Onsager's lower bound for Ti¹⁷⁺

Ti¹⁷⁺ (boron-like titanium) has 5 electrons and a fixed nucleus, with H = Σᵢ(−½∇ᵢ² − 22/rᵢ) + W (continuum, nonrelativistic, atomic units), where W sums 1/rᵢⱼ over 10 pairs. Bound its lowest energy E by replacing W with a one-electron potential.

Bounds are rounded outwards (lower ones down, upper ones up). Gaps and percentages come from the printed numbers.

The Hartree–Fock determinant 1s² 2s² 2p ²P° gives E ≤ −615.8. Its repulsion, 47.9, is a spherical Hartree energy of 67.9 less X = 20.0 for exchange and self-interaction. Dropping W leaves hydrogenic shells with 2 and 3 electrons, so E ≥ −22²(2/2 + 3/8) = −665.5.

Smear each electron into a unit cloud ∝ exp(−|x − xᵢ|²/s²). By Newton's theorem two clouds repel by at most 1/rᵢⱼ, and the 5 clouds minus any screening charge σ have positive Coulomb energy, a square that we drop. If σ is a sum of Gaussians with charges q and radii a,

W ≥ Σᵢu(rᵢ) − D,  u(r) = Σq erf(r/√(a² + s²))/r − 1/(√(2π)s),  D = ΣΣqq′/√(π(a² + a′²)).

The electrons are now independent, so E is at least the sum of the 5 lowest levels of −½∇² − 22/r + u, less D. One Gaussian, with q = 4.72, a = 0.19 and s = 0.12, makes u = 4.72 erf(r/√0.0505)/r − 1/(0.12√(2π)) and D = 4.72²/(0.19√(2π)) ≤ 46.78. Sturm counts bound the levels from below, per electron: 1s² −222.53, 2s² −48.06, 2p −46.45, so E ≥ −587.63 − 46.78 ≥ −634.5.

Mean radii run from 0.070 to 0.30, so let each electron take, at each r, the allowed s that makes u largest. Each row refits the parameters (the first four rows start from the later ones), and its gap is measured from −615.8.

Gaussians in σ | total charge | allowed widths | E ≥ | gap | gap/X | seconds
1 | 4.72 | 0.12 | −634.5 | 18.7 | 0.935 | 0.9
2 | 5.02 | 0.11 | −634.1 | 18.3 | 0.915 | 0.6
2 | 5.01 | 0.07, 0.16 | −631.4 | 15.6 | 0.780 | 0.5
2 | 4.98 | 0.065, 0.12, 0.19 | −630.8 | 15.0 | 0.750 | 0.6
1 | 4.39 | all | −631.7 | 15.9 | 0.795 | 0.6
2 | 4.95 | all | −630.2 | 14.4 | 0.720 | 0.8

Of the first row's gap, more Gaussians alone remove 2.1%, free widths alone 15%, and both 23%.

With the single width 0.11, (q, a) = (1.83, 0.12), (3.19, 0.27) gives D ≤ 48.47 and, per electron, the lower bounds 1s² −221.74, 2s² −47.93, 2p −46.28, so E ≥ −585.62 − 48.47 ≥ −634.1.

The last row's (q, a) = (1.96, 0.079), (2.99, 0.28) gives D ≤ 54.87 (the unrounded sum of self-energies near 19.4, 12.7 and a cross term near 22.7). At a few radii, with one term for each Gaussian and the smeared electron's self-energy last, adding the terms as rounded:

r | best s | u(r) | screened charge 22 − ru
0.05 | 0.059 | 20.6 + 11.7 − 6.8 = 25.5 | 20.7
0.1 | 0.078 | 15.6 + 11.2 − 5.1 = 21.7 | 19.8
0.2 | 0.13 | 9.2 + 9.6 − 3.1 = 15.7 | 18.9
0.5 | 0.29 | 3.85 + 5.51 − 1.38 = 7.98 | 18.0

Its lowest levels, beside those of the bare nucleus:

subshell | electrons | −22²/2n² | level ≥ | running sum
1s | 2 | −242 | −217.94 | −435.88
2s | 2 | −60.5 | −47.00 | −529.88
2p | 1 | −60.5 | −45.42 | −575.30

So E ≥ −575.30 − 54.87 ≥ −630.2, and the gap of 14.4 is 2.3% of the upper bound's size and 30% of the repulsion. Deleting each Gaussian in turn, without refitting, costs 14 and 13.

Evaluating each step in the determinant splits the gap (uncertified):

source | first row | last row
smearing | 12.13 | 7.78
square: clouds about their spherical mean | 5.92 | 6.37
square: that mean minus σ | 0.27 | 0.03
the rest: orbital relaxation, mesh and rounding | 0.38 | 0.22

The hole energy, u minus the potential of σ, stands in for exchange. Per electron:

orbital | ⟨r⟩ | s there | exchange | hole energy | ratio
1s | 0.070 | 0.066 | −7.02 | −9.86 | 1.4
2s | 0.30 | 0.18 | −1.88 | −3.69 | 2.0
2p | 0.25 | 0.15 | −2.24 | −4.24 | 1.9

Summed over the determinant's electrons, hole energies overshoot exchange by 5.7 and 5.6 in shells n = 1 and 2. The gap is 32% of the 2p orbital's binding energy, 44.6.